Blume–Capel model on the pyrochlore lattice, with J₁, J₂, J₃, J₃′, h and D

The infinite pyrochlore lattice has sites (0,0,0), (1,1,0), (1,0,1), (0,1,1), repeated with periods (2,2,0), (2,0,2) and (0,2,2), with metric R² = x² + y² + z². Each site has a spin S = 0 or ±1, and H = Σ J SᵢSⱼ + Σ D Sᵢ² − Σ h Sᵢ, counting each pair once, with couplings labelled by symmetry class.

class | R² | example | pairs per site
1 | 2 | (0,0,0) to (1,1,0) | 3
2 | 6 | (0,0,0) to (2,−1,1) | 6
3 | 8 | (0,0,0) to (−2,2,0), no site at its midpoint | 3
3′ | 8 | (0,0,0) to (2,2,0), a site at its midpoint | 3

Bound the ground-state energy per site, E₀, for (J₁, J₂, J₃, J₃′, h, D) = (−6, 2, −3, 2, 11, 21), (6, 5, −1, 6, 130, 31), (12, −4, 4, 1, 21, 18) and (20, 2, 3, 2, 139, 43).

With spatial averages M = ⟨S⟩, Q = ⟨S²⟩ and C = ⟨SᵢSⱼ⟩, the energy per site is E = 3J₁C₁ + 6J₂C₂ + 3J₃C₃ + 3J₃′C₃′ − hM + DQ. An inequality that holds in every state of a small cluster can be averaged over all the cluster's symmetry images. That makes it a linear constraint on these moments in any configuration, periodic or not. Below, a, b, c, … are the values on a cluster's sites, in order, and brackets give the classes of their pairs. Each step adds a constraint that the last optimum violates, and minimizes E again. The steps were picked from a wider search, with the final certificate known.

For (−6, 2, −3, 2, 11, 21), E = −11M + 21Q − 18C₁ + 12C₂ − 9C₃ + 6C₃′. Term by term, E ≥ −56 at the moments (M, Q, C₁, C₂, C₃, C₃′) = (1, 0, 1, −1, 1, −1).
On the site a (0,0,0), the integer N = a has ⟨N⟩ = M and ⟨N²⟩ = Q, so N(N−1) ≥ 0 gives L₁ = −M + Q ≥ 0. It was −1 at the last optimum; now linear programming gives E ≥ −45 at (0, 0, 1, −1, 1, −1).
On (0,0,0), (2,−1,1) [in class 2], (a+b)(a+b−1) ≥ 0 gives L₂ = −M + Q + C₂ ≥ 0. It was −1; now E ≥ −34 at (−1, 0, 1, −1, 1, −1).
On (0,0,0), (−2,2,0) [in class 3], (a−b)(a−b−1) ≥ 0 gives L₃ = Q − C₃ ≥ 0. It was −1; now E ≥ −25 at (−1, 0, 1, −1, 0, −1).
On the sites of L₂, (a+b)(a+b+1) ≥ 0 gives L₄ = M + Q + C₂ ≥ 0. It was −2; now E ≥ −24 at (0, 0, 1, 0, 0, −1).
On (0,0,0), (2,2,0) [in class 3′], (a+b)(a+b−1) ≥ 0 gives L₅ = −M + Q + C₃′ ≥ 0. It was −1, but (0, 1, 1, −1, 1, −1) still reaches −24.
On the 5-site cluster a (1,1,0), b (2,2,0), c (1,0,1), d (3,2,1), e (2,0,2) [ab, ac, bd, ce in class 1; ad, ae, bc, de in 2; be, cd in 3], N = a−b−c+d+e has ⟨N⟩ = M and ⟨N²⟩ = 5Q − 8C₁ + 8C₂ − 4C₃, so N(N−1) ≥ 0 gives L₆ = −M + 5Q − 8C₁ + 8C₂ − 4C₃ ≥ 0. It was −15; now E ≥ −6 at (0, 0, 1, 1, 0, 0).
On (0,0,0), (2,2,0), (1,0,1) [ac in 1; bc in 2; ab in 3′], (a+b−c)(a+b−c−1) ≥ 0 gives L₇ = −M + 3Q − 2C₁ − 2C₂ + 2C₃′ ≥ 0. It was −4; now E ≥ −2 at (1, 1, 1/2, 1/2, 1, 0).
On the sites of L₅, (a+b−1)(a+b−2) ≥ 0 gives L₈ = 1 − 3M + Q + C₃′ ≥ 0. It was −1; now E ≥ −1 at (1/2, 1/2, 1/4, 1/4, 1/2, 0).
The certificate is E + 1 = (21/8)L₁ + (3/2)L₃ + 2L₅ + (15/8)L₆ + (3/2)L₇ + L₈, in which no term is negative. From above, a search of periodic cells suggests S = +1 at (0,0,0), (−2,2,0), (3,3,0), (1,0,1), (0,1,1), (3,2,1), (2,3,1), (0,−2,2), (1,−1,2), (−2,0,2), (−1,1,2), (0,−1,3), (−1,0,3), (2,1,3), (1,2,3), (1,1,4); otherwise S = 0, with periods (4,4,0), (4,0,4), (0,4,4) (32-site cell). Per cell SᵢSⱼ sums to 24 over 96, 48 over 192, 48 over 96 and 0 over 96 pairs, which matches the optimum, so E₀ = −1.
Relative to the ordering energy (a uniformly random configuration’s energy minus this one’s), 14 + 1 = 15, the gap went 367%, 293%, 220%, 160%, 153%, 153%, 33%, 6.7%, 0, and dropping one constraint reopens it to 3.7% (L₁), 5.0% (L₃), 5.4% (L₅), 153% (L₆), 33% (L₇) or 6.7% (L₈). For general couplings the multipliers are (15J₁ + 18J₂ + 48J₃ − 48J₃′ + 16D)/16 on L₁, (3J₁ − 6J₂ − 12J₃)/4 on L₃, (9J₁ + 18J₂ + 6J₃ + 12J₃′ − 2h + 2D)/4 on L₅, (6J₂ − 3J₁)/16 on L₆, (−3J₁ − 6J₂)/4 on L₇ and (2h − 3J₁ − 6J₂ − 6J₃ − 2D)/4 on L₈. Varying h alone, the proof holds for 9 ≤ h ≤ 15. Below 9 the structure is beaten by S = 0 everywhere, with moments (0, 0, 0, 0, 0, 0). Above 15 it is beaten by S = +1 everywhere, with moments (1, 1, 1, 1, 1, 1).

For (6, 5, −1, 6, 130, 31), E = −130M + 31Q + 18C₁ + 30C₂ − 3C₃ + 18C₃′. With L₁ to L₈, E ≥ −102 at (1, 1, −1, 0, 1, 1).
On (0,0,0), (1,1,0) [in class 1], (a+b−1)(a+b−2) ≥ 0 gives L₉ = 1 − 3M + Q + C₁ ≥ 0. It was −2; now E ≥ −70 at (1/2, 1, −1/2, −1/2, 1, −1/2).
On a (2,1,−1), b (0,0,0), c (2,2,0), d (1,0,1), e (0,1,1) [ac, bd, be, de in 1; ab, ad, cd, ce in 2; ae, bc in 3′], N = a+b+c+d+e has ⟨N⟩ = 5M and ⟨N²⟩ = 5Q + 8C₁ + 8C₂ + 4C₃′, so (N−3)(N−4) ≥ 0 gives L₁₀ = 12 − 35M + 5Q + 8C₁ + 8C₂ + 4C₃′ ≥ 0. It was −21/2; now E ≥ −42 at (1, 1, 1, 3/4, 1/2, 1).
The certificate is E + 42 = (25/4)L₁ + (3/4)L₆ + 6L₈ + 3L₁₀. Take S = 0 at (2,0,−2), (3,1,−2), (0,2,−2), (1,3,−2), (0,0,0), (−2,2,0), (3,3,0), (1,5,0), (0,1,1), (−1,2,1), (2,3,1), (1,4,1), (1,−2,3), (0,−1,3), (3,0,3), (2,1,3); otherwise S = +1, with periods (4,4,0), (4,−4,0), (2,0,6) (48-site cell). Per cell SᵢSⱼ sums to 64 over 144, 112 over 288, 80 over 144 and 48 over 144 pairs, and the moments are (2/3, 2/3, 4/9, 7/18, 5/9, 1/3), so E₀ = −42.
Relative to the ordering energy, 62/3 + 42 = 188/3, the gap went 96%, 45%, 0, and dropping one constraint reopens it to 3.3% (L₁), 9.6% (L₆), 1.6% (L₈) or 45% (L₁₀). The simpler choice of S = 0 at (1,1,0), (0,1,1), (2,3,1), (1,3,2); otherwise S = +1, with periods (2,0,2), (2,4,−2), (−2,4,2) (16-site cell) has moments (3/4, 3/4, 13/24, 13/24, 3/4, 1/2), so the certificate's nonzero term is L₁₀ = 1/6, and it lies 3·(1/6) = 1/2 above the lower bound.

For (12, −4, 4, 1, 21, 18), E = −21M + 18Q + 36C₁ − 24C₂ + 12C₃ + 3C₃′. With L₁ to L₁₀, E ≥ −72 at (0, 0, −1, 1, −1, 0).
On the sites of L₉, (a+b)(a+b−1) ≥ 0 gives L₁₁ = −M + Q + C₁ ≥ 0. It was −1; now E ≥ −57 at (0, 1, −1, 1, −1, −1).
On the regular tetrahedron a (0,0,0), b (1,1,0), c (1,0,1), d (0,1,1) [all pairs in class 1], N = a+b+c+d has ⟨N⟩ = 4M and ⟨N²⟩ = 4Q + 12C₁, so N(N−1) ≥ 0 gives L₁₂ = −M + Q + 3C₁ ≥ 0. It was −2; now E ≥ −801/22 at (13/22, 19/22, −1/11, 1, −1, −1/11).
On the regular tetrahedron a (0,0,0), b (2,2,0), c (2,0,2), d (0,2,2) [bc, bd, cd in 3; ab, ac, ad in 3′], N = a+b+c+d has ⟨N⟩ = 4M and ⟨N²⟩ = 4Q + 6C₃ + 6C₃′, so (N−1)(N−2) ≥ 0 gives L₁₃ = 1 − 6M + 2Q + 3C₃ + 3C₃′ ≥ 0. It was −45/11; now E ≥ −237/7 at (1/7, 1/7, 0, 1, −1, 6/7).
On the sites of L₁₃, N = a+b+c+d has ⟨N⟩ = 4M and ⟨N²⟩ = 4Q + 6C₃ + 6C₃′, so N(N−1) ≥ 0 gives L₁₄ = −2M + 2Q + 3C₃ + 3C₃′ ≥ 0. It was −3/7; now E ≥ −135/4 at (1/4, 1/4, 0, 1, −1, 1).
On a (1,1,0), b (2,2,0), c (1,0,1), d (0,1,1), e (2,0,2), f (0,2,2), add these lines, whose means follow the arrows:
  3(a² + c² + d²) + 2(b² + e² + f²) → 15Q
  6(ac + ad + cd) − 5(ab + ce + df) → 3C₁
  −5(ae + af + bc + bd + cf + de) → −30C₂
  4(be + bf + ef) → 12C₃
Over 3⁶ states the least sum is 0, so L₁₅ = 5Q + C₁ − 10C₂ + 4C₃ ≥ 0. It was −51/4; now E ≥ −3708/349 at (199/349, 1, −50/349, 459/698, 150/349, −101/349).
On the regular tetrahedron a (0,0,0), b (1,1,0), c (1,0,1), d (0,1,1), add:
  −(a + b + c + d) → −4M
  ab + ac + ad + bc + bd + cd → 6C₁
Over 3⁴ states the least sum is −2, so L₁₆ = 1 − 2M + 3C₁ ≥ 0. It was −199/349; now E ≥ −149/20 at (1/4, 3/4, −1/6, 17/40, 1/6, −1/2).
On the regular tetrahedron a (0,0,0), b (2,2,0), c (2,0,2), d (0,2,2), add:
  −2(b + c + d) − 3a → −9M
  2a² + b² + c² + d² → 5Q
  2(bc + bd + cd) → 6C₃
  3(ab + ac + ad) → 9C₃′
Over 3⁴ states the least sum is −1, so L₁₇ = 1 − 9M + 5Q + 6C₃ + 9C₃′ ≥ 0. It was −1; now E ≥ −29/4 at (1/4, 3/4, −1/6, 7/24, −1/6, −1/6).
The certificate is E + 29/4 = (21/5)L₁₂ + (1/20)L₁₃ + (7/20)L₁₄ + (12/5)L₁₅ + 7L₁₆ + (1/5)L₁₇. Take S = −1 at (0,0,0), (3,2,1), (1,3,2), (2,1,3); S = 0 at (1,1,0), (2,3,1), (0,2,2), (3,0,3); otherwise S = +1, with periods (4,0,0), (0,4,0), (0,0,4) (16-site cell). Per cell SᵢSⱼ sums to −8 over 48, 28 over 96, −8 over 48 and −8 over 48 pairs, which matches the optimum, so E₀ = −29/4.
Relative to the ordering energy, 12 + 29/4 = 77/4, the gap went 336%, 258%, 151%, 138%, 138%, 18%, 1.0%, 0, and dropping one constraint reopens it to 25% (L₁₂), 0.24% (L₁₃), 1.8% (L₁₄), 138% (L₁₅), 18% (L₁₆) or 1.0% (L₁₇). As C₂ = 7/24 + (11/30)L₁₂ + (7/40)L₁₃ + (9/40)L₁₄ − (1/10)L₁₅ − (1/3)L₁₆ − (2/15)L₁₇, any configuration within ε of E₀ has 7/24 − (2/3)ε ≤ C₂ ≤ 7/24 + (7/2)ε.

For (20, 2, 3, 2, 139, 43), E = −139M + 43Q + 60C₁ + 12C₂ + 9C₃ + 6C₃′. With L₁ to L₁₇, E ≥ −2080/43 at (23/43, 25/43, 1/43, −2/43, −28/43, 1).
On (0,0,0), (1,1,0), (1,0,1) [all pairs in class 1], (a+b+c−1)(a+b+c−2) ≥ 0 gives L₁₈ = 2 − 9M + 3Q + 6C₁ ≥ 0. It was −40/43; now E ≥ −446/11 at (20/33, 20/33, 3/11, 0, −52/99, 1).
On (0,0,0), (−2,2,0), (−2,0,2) [all pairs in class 3], (a+b+c−1)(a+b+c−2) ≥ 0 gives L₁₉ = 2 − 9M + 3Q + 6C₃ ≥ 0. It was −158/33; now E ≥ −1063/31 at (14/31, 14/31, 11/93, 0, 11/93, 14/93).
On a (2,1,−1), b (1,2,−1), c (0,0,0), d (1,1,0), e (2,2,0), f (1,0,1), g (0,1,1) [ab, ad, ae, bd, be, cd, cf, cg, de, df, dg, fg in 1; ac, af, bc, bg, ef, eg in 2; ag, bf, ce in 3′], N = a+b+c+2d+e+f+g has ⟨N⟩ = 8M and ⟨N²⟩ = 10Q + 36C₁ + 12C₂ + 6C₃′, so (N−4)(N−5) ≥ 0 gives L₂₀ = 10 − 36M + 5Q + 18C₁ + 6C₂ + 3C₃′ ≥ 0. It was −44/31; now E ≥ −95/3 at (2/3, 2/3, 1/3, 5/18, 1/3, 1).
On the sites of L₁₂, N = a+b+c+d has ⟨N⟩ = 4M and ⟨N²⟩ = 4Q + 12C₁, so (N−2)(N−3) ≥ 0 gives L₂₁ = 3 − 10M + 2Q + 6C₁ ≥ 0. It was −1/3; now E ≥ −63/2 at (1/2, 1/2, 1/6, 0, 1/6, 5/6).
The certificate is E + 63/2 = 17L₁ + (7/2)L₁₈ + (3/2)L₁₉ + 2L₂₀ + (1/2)L₂₁. Take S = +1 where 2x + y ≡ 0, 1 mod 4; otherwise S = 0 (8-site cell). Per cell SᵢSⱼ sums to 4 over 24, 16 over 48, 4 over 24 and 4 over 24 pairs, and the moments are (1/2, 1/2, 1/6, 1/3, 1/6, 1/6), so E₀ = −63/2.
Relative to the ordering energy, 86/3 + 63/2 = 361/6, the gap went 28%, 15%, 4.6%, 0.28%, 0, and dropping one constraint reopens it to 4.8% (L₁), 1.5% (L₁₈), 11% (L₁₉), 4.6% (L₂₀) or 0.28% (L₂₁). The simpler choice of S = +1 where y ≡ 0 mod 2; otherwise S = 0 (4-site cell) has moments (1/2, 1/2, 1/6, 1/6, 1/2, 1/2), so the certificate's nonzero term is L₁₉ = 2, and it lies (3/2)·2 = 3 above the lower bound.

The searches whose results were kept took 2 s.